Two-electron density-matrix bounds for beryllium dihydride (BeH₂), (4e, 6o)

The model geometry is linear, with these bond lengths in Å: each Be–H 1.34. H is the Coulomb Hamiltonian of 4 electrons in the 6 natural orbitals of a ¹Ag CASSCF/def2-SVP solution, with 1 inner orbital (1 ag) kept full. This finite model is defined by its integrals in double precision, and its lower bounds say nothing about the continuum.

Orbitals (D2h labels; main atomic weights):
1 (b₁u): σ(Be–H); H 1s 85%, Be 2p 14%
2 (ag): σ(Be–H); H 1s 56%, Be 2s 44%
3 (ag): σ*(Be–H); Be 2s 55%, H 1s 42%
4 (b₁u): σ*(Be–H); Be 2p 85%, H 1s 14%
5 (b₂u), 6 (b₃u): Be 2pπ

The determinant Φ with occupations |220000⟩ lies at −15.7531 hartree. E is H's lowest singlet eigenvalue, in millihartree (mEh) from there, and −E will be called the correlation energy. How closely does each positivity condition bound E, and what does it forbid?

Energy bounds are rounded outwards (lower ones down, upper ones up). The gaps and percentages that follow come from the printed numbers, and are rounded down where marked ≥.

⟨H⟩ is linear in the one- and two-electron density matrices (the moments), so its minimum under conditions that every state obeys is a lower bound, here certified in interval arithmetic. The minimizing moments are called the optimum. With annihilators a, occupations n = a†a and their total N, ⟨B†B⟩ ≥ 0 for any linear combination B of monomials aa (D), a†a† (Q) or a†a (G). For aaa (T1) or a†aa (T2), the three-electron terms cancel in ⟨B†B + BB†⟩ ≥ 0. The moments are spin-invariant, and obey the sum rules ⟨X(N − 4)⟩ = ⟨XS_z⟩ = 0 for X = 1 or a†a. So the 4 electrons form 3 singlet and 3 triplet pairs, and the 8 holes 10 and 18. The 93 distinct moments fill blocks of these sizes.
operators | Ag | B₁g | B₂g | B₃g | Au | B₁u | B₂u | B₃u
D, Q, spin 0 | 8 | 1 | 2 | 2 | 0 | 4 | 2 | 2
D, Q, spin 1 | 2 | 1 | 2 | 2 | 0 | 4 | 2 | 2
G, spin 0 | 10 | 2 | 4 | 4 | 0 | 8 | 4 | 4
G, spin 1 | 10 | 2 | 4 | 4 | 0 | 8 | 4 | 4
T1, spin 1/2 | 14 | 4 | 8 | 8 | 4 | 14 | 9 | 9
T1, spin 3/2 | 2 | 2 | 4 | 4 | 2 | 2 | 2 | 2
T2, spin 1/2 | 44 | 12 | 24 | 24 | 12 | 44 | 28 | 28
T2, spin 3/2 | 16 | 6 | 12 | 12 | 6 | 16 | 11 | 11

H couples Φ by V = 129 mEh to a function with occupations |111100⟩ that lies Δ = 1946 above it, so those two alone reach about Δ/2 − √(V² + Δ²/4) = −8.5. Full CI (25 ¹Ag functions) gives a state Ψ with the leading weights |220000⟩ 0.976, |111100⟩ 0.0076, |022000⟩ 0.0054, |202000⟩ 0.0029, |200020⟩ 0.0024, |200002⟩ 0.0024 and occupations 1.977, 1.975, 0.024, 0.012, 0.006, 0.006. Ψ proves E ≤ −31.9694 and is numerically exact, so a lower bound's gap to that is its own slack. Among cheaper upper bounds, CISD (13 functions) gives −31.50 and CISDT (19 functions) gives −31.63.

In the ladder, Pauli caps each spin orbital at one electron. An eigenvalue is the least value of a condition's mean square over B with coefficients of norm 1, and the last column has those below −10⁻⁵ of the next two conditions, at each optimum.
conditions | E ≥ | gap | gap over −E | seconds | eigenvalues
D | −771 | 739.0306 | 2312% | 0.02 | Q −1.0, G −2.0
D+Pauli | −771 | 739.0306 | 2312% | 0.02 | Q −1.0, G −2.0
DQ | −45.55 | 13.5806 | 42% | 0.03 | G −0.042, T1 −0.027
DG | −34.37 | 2.4006 | 7.5% | 0.05 | Q −0.0065, T1 −0.0060
DQG | −32.835 | 0.8656 | 2.7% | 0.06 | T1 −0.0016, T2 −0.0038
DQG+T1 | −32.1670 | 0.1976 | 0.62% | 0.09 | T2 −0.00059
DQG+T2 | −31.9743 | 0.0049 | 0.015% | 0.2 | T1 −0.00002
DQG+T1+T2 | −31.9725 | 0.0031 | 0.0097% | 0.3 | –

The D+Pauli optimum violates Q, for example on orbitals 1, 2 [σ(Be–H)]. Take B₁ = a†₁↑a†₁↓ and B₂ = a†₂↑a†₂↓.
rounded mean of | Ψ | D+Pauli
B₁†B₁ = (1−n₁↑)(1−n₁↓) = 1 − n₁↑ − n₁↓ + n₁↑n₁↓ | 0.008 | 0.483
B₂†B₂ = (1−n₂↑)(1−n₂↓) = 1 − n₂↑ − n₂↓ + n₂↑n₂↓ | 0.009 | 0.443
B₁†B₂ = a₁↓a₁↑a†₂↑a†₂↓ = a†₂↑a†₂↓a₁↓a₁↑ | 0.007 | −1.382
In the last column the cross term's size exceeds the Cauchy–Schwarz limit √(0.483×0.443) = 0.463. For B = B₁ + B₂, ⟨B†B⟩ = 0.483 + 0.443 − 2×1.382 = −1.838, against 0.031 in Ψ. In all, Q closes 98% of the D+Pauli gap. Imposing this 2×2 block alone gives E ≥ −466, or 42% of the gain from Q. All of Q on these 2 orbitals gives E ≥ −156.3, or 85% of that gain.

The DQ optimum violates G, for example on orbitals 1, 2 [σ(Be–H)]. Take B₁ = a†₁↑a₂↑ and B₂ = a†₂↓a₁↓.
rounded mean of | Ψ | DQ
B₁†B₁ = (1−n₁↑)n₂↑ = n₂↑ − n₁↑n₂↑ | 0.011 | 0.004
B₂†B₂ = n₁↓(1−n₂↓) = n₁↓ − n₁↓n₂↓ | 0.012 | 0.002
B₁†B₂ = a†₂↑a₁↑a†₂↓a₁↓ = a†₂↑a†₂↓a₁↓a₁↑ | 0.007 | 0.012
In the last column the cross term's size exceeds the Cauchy–Schwarz limit √(0.004×0.002) = 0.003. For B = B₁ − B₂, ⟨B†B⟩ = 0.004 + 0.002 − 2×0.012 = −0.018, against 0.009 in Ψ. In all, G closes 94% of the DQ gap. Imposing this 2×2 block alone gives E ≥ −44.77, or 6.1% of the gain from G. All of G on these 2 orbitals gives E ≥ −43.05, or 20% of that gain.

The DG optimum violates Q, for example on orbitals 1, 2 [σ(Be–H)] and 3, 4 [σ*(Be–H)]. Take B₁ = a†₃↑a†₄↓, B₂ = a†₃↓a†₄↑, B₃ = a†₁↑a†₂↓ and B₄ = a†₁↓a†₂↑.
rounded mean of | Ψ | DG
B₁†B₁ = (1−n₃↑)(1−n₄↓) = 1 − n₃↑ − n₄↓ + n₃↑n₄↓ | 0.9857 | 0.9851
B₂†B₂ = (1−n₃↓)(1−n₄↑) = 1 − n₃↓ − n₄↑ + n₃↓n₄↑ | 0.9857 | 0.9851
B₃†B₃ = (1−n₁↑)(1−n₂↓) = 1 − n₁↑ − n₂↓ + n₁↑n₂↓ | 0.0040 | 0.0042
B₄†B₄ = (1−n₁↓)(1−n₂↑) = 1 − n₁↓ − n₂↑ + n₁↓n₂↑ | 0.0040 | 0.0042
B₁†B₂ = a₄↓a₃↑a†₃↓a†₄↑ = a†₃↓a†₄↑a₄↓a₃↑ | −0.0038 | −0.0034
B₁†B₃ = a₄↓a₃↑a†₁↑a†₂↓ = a†₁↑a†₂↓a₄↓a₃↑ | 0.0415 | 0.0381
B₁†B₄ = a₄↓a₃↑a†₁↓a†₂↑ = a†₁↓a†₂↑a₄↓a₃↑ | −0.0451 | −0.0434
B₂†B₃ = a₄↑a₃↓a†₁↑a†₂↓ = a†₁↑a†₂↓a₄↑a₃↓ | −0.0451 | −0.0434
B₂†B₄ = a₄↑a₃↓a†₁↓a†₂↑ = a†₁↓a†₂↑a₄↑a₃↓ | 0.0415 | 0.0381
B₃†B₄ = a₂↓a₁↑a†₁↓a†₂↑ = a†₁↓a†₂↑a₂↓a₁↑ | −0.0038 | −0.0011
For B = B₁ − B₂ − 10B₃ + 10B₄, the last column gives ⟨B†B⟩ = 0.9851 + 0.9851 + 100×0.0042 + 100×0.0042 + 2×0.0034 − 20×0.0381 − 20×0.0434 − 20×0.0434 − 20×0.0381 + 200×0.0011 = −0.2230, against 0.0750 in Ψ. In all, Q closes 64% of the DG gap. Imposing this 4×4 block alone gains next to nothing. All of Q on these 4 orbitals gives E ≥ −34.33, or 2.6% of the gain from Q.

The DQG optimum violates T1, for example on orbitals 1, 2 [σ(Be–H)], 3, 4 [σ*(Be–H)] and 6 [Be 2pπ]. Take B₁ = a₆↑a₄↓a₃↑, B₂ = a₆↑a₄↑a₃↓, B₃ = a₆↑a₂↑a₁↓ and B₄ = a₆↑a₂↓a₁↑ (braces are anticommutators).
rounded mean of | Ψ | DQG
{B₁†, B₁} = n₃↑n₄↓n₆↑ + (1−n₃↑)(1−n₄↓)(1−n₆↑) = 1 − n₃↑ − n₄↓ − n₆↑ + n₃↑n₄↓ + n₃↑n₆↑ + n₄↓n₆↑ | 0.9830 | 0.9831
{B₂†, B₂} = n₃↓n₄↑n₆↑ + (1−n₃↓)(1−n₄↑)(1−n₆↑) | 0.9830 | 0.9830
{B₃†, B₃} = n₁↓n₂↑n₆↑ + (1−n₁↓)(1−n₂↑)(1−n₆↑) | 0.0039 | 0.0040
{B₄†, B₄} = n₁↑n₂↓n₆↑ + (1−n₁↑)(1−n₂↓)(1−n₆↑) | 0.0039 | 0.0039
{B₁†, B₂} = [n₆↑ + (1−n₆↑)]a†₃↑a†₄↓a₄↑a₃↓ = a†₃↑a†₄↓a₄↑a₃↓ | −0.0038 | −0.0033
{B₁†, B₃} = [n₆↑ + (1−n₆↑)]a†₃↑a†₄↓a₂↑a₁↓ = a†₃↑a†₄↓a₂↑a₁↓ | −0.0451 | −0.0460
{B₁†, B₄} = [n₆↑ + (1−n₆↑)]a†₃↑a†₄↓a₂↓a₁↑ = a†₃↑a†₄↓a₂↓a₁↑ | 0.0415 | 0.0379
{B₂†, B₃} = [n₆↑ + (1−n₆↑)]a†₃↓a†₄↑a₂↑a₁↓ = a†₃↓a†₄↑a₂↑a₁↓ | 0.0415 | 0.0379
{B₂†, B₄} = [n₆↑ + (1−n₆↑)]a†₃↓a†₄↑a₂↓a₁↑ = a†₃↓a†₄↑a₂↓a₁↑ | −0.0451 | −0.0460
{B₃†, B₄} = [n₆↑ + (1−n₆↑)]a†₁↓a†₂↑a₂↓a₁↑ = a†₁↓a†₂↑a₂↓a₁↑ | −0.0038 | −0.0020
For B = B₁ − B₂ + 10B₃ − 10B₄, the last column gives ⟨B†B + BB†⟩ = 0.9831 + 0.9830 + 100×0.0040 + 100×0.0039 + 2×0.0033 − 20×0.0460 − 20×0.0379 − 20×0.0379 − 20×0.0460 + 200×0.0020 = −0.1933, against 0.0496 in Ψ. In all, T1 closes 77% of the DQG gap. Imposing this 4×4 block alone gives E ≥ −32.768, or 10% of the gain from T1. All of T1 on these 5 orbitals gives E ≥ −32.569, or 40% of that gain.

The DQG optimum violates T2, for example on orbitals 1, 2 [σ(Be–H)] and 3, 4 [σ*(Be–H)]. Take B₁ = a†₄↑a₂↑a₁↑, B₂ = a†₂↓a₄↓a₁↑ and B₃ = a†₂↓a₃↓a₂↑.
rounded mean of | Ψ | DQG
{B₁†, B₁} = n₁↑n₂↑(1−n₄↑) + (1−n₁↑)(1−n₂↑)n₄↑ = n₄↑ + n₁↑n₂↑ − n₁↑n₄↑ − n₂↑n₄↑ | 0.9766 | 0.9786
{B₂†, B₂} = n₁↑(1−n₂↓)n₄↓ + (1−n₁↑)n₂↓(1−n₄↓) | 0.0068 | 0.0072
{B₃†, B₃} = n₂↑(1−n₂↓)n₃↓ + (1−n₂↑)n₂↓(1−n₃↓) | 0.0042 | 0.0022
{B₁†, B₂} = [n₁↑ + (1−n₁↑)]a†₂↑a†₂↓a₄↓a₄↑ = a†₂↑a†₂↓a₄↓a₄↑ | −0.0275 | −0.0284
{B₁†, B₃} = [n₂↑ + (1−n₂↑)]a†₁↑a†₂↓a₄↑a₃↓ = a†₁↑a†₂↓a₄↑a₃↓ | −0.0451 | −0.0460
{B₂†, B₃} = [(1−n₂↓) + n₂↓]a†₁↑a†₄↓a₃↓a₂↑ = a†₁↑a†₄↓a₃↓a₂↑ | 0.0046 | 0.0043
For B = B₁ − 7B₂ + 18B₃, the last column gives ⟨B†B + BB†⟩ = 0.9786 + 49×0.0072 + 324×0.0022 + 14×0.0284 − 36×0.0460 − 252×0.0043 = −0.2978, against 0.2728 in Ψ. In all, T2 closes 99.4% of the DQG gap. Imposing this 3×3 block alone gives E ≥ −32.700, or 16% of the gain from T2. All of T2 on these 4 orbitals gives E ≥ −32.1273, or 82% of that gain.

The DQG+T1 optimum violates T2, for example on orbitals 1, 2 [σ(Be–H)]. For B = a†₂↓a₂↑a₁↑, {B†, B} = n₁↑n₂↑(1−n₂↓) + (1−n₁↑)(1−n₂↑)n₂↓ = n₂↓ + n₁↑n₂↑ − n₁↑n₂↓ − n₂↑n₂↓ has the mean 0.00006 in Ψ, but −0.00017 in that optimum. In all, T2 closes 98% of the DQG+T1 gap. Imposing this inequality alone gives E ≥ −32.1449, or 11% of the gain from T2. All of T2 on these 2 orbitals gives E ≥ −32.1449, or 11% of that gain.

The optima's moments, here and above, are uncertified. In this selection, n with no arrow counts both spins, and S is an orbital's spin.
rounded mean of | Ψ | DQG+T1+T2 | DQG+T1 | DQG | DQ
n₁ | 1.977 | 1.977 | 1.976 | 1.974 | 1.966
n₂ | 1.975 | 1.975 | 1.976 | 1.975 | 1.970
n₃ | 0.024 | 0.024 | 0.025 | 0.026 | 0.030
n₄ | 0.012 | 0.012 | 0.012 | 0.012 | 0.014
n₅, n₆ | 0.006 | 0.006 | 0.006 | 0.006 | 0.010
a†₃↑a†₃↓a₁↓a₁↑ | −0.073 | −0.073 | −0.075 | −0.078 | −0.115
a†₃↑a†₃↓a₂↓a₂↑ | −0.054 | −0.054 | −0.053 | −0.058 | −0.053
a†₅↑a†₅↓a₂↓a₂↑ | −0.049 | −0.049 | −0.050 | −0.053 | −0.082
S₁·S₂ | −0.006 | −0.006 | −0.005 | −0.003 | 0.001

So −31.9725 ≤ E ≤ −31.9694. CISD provably holds at least 31.50/32.835 ≥ 95.9% of the correlation energy by DQG, and 31.50/31.9725 ≥ 98.5% by DQG+T1+T2.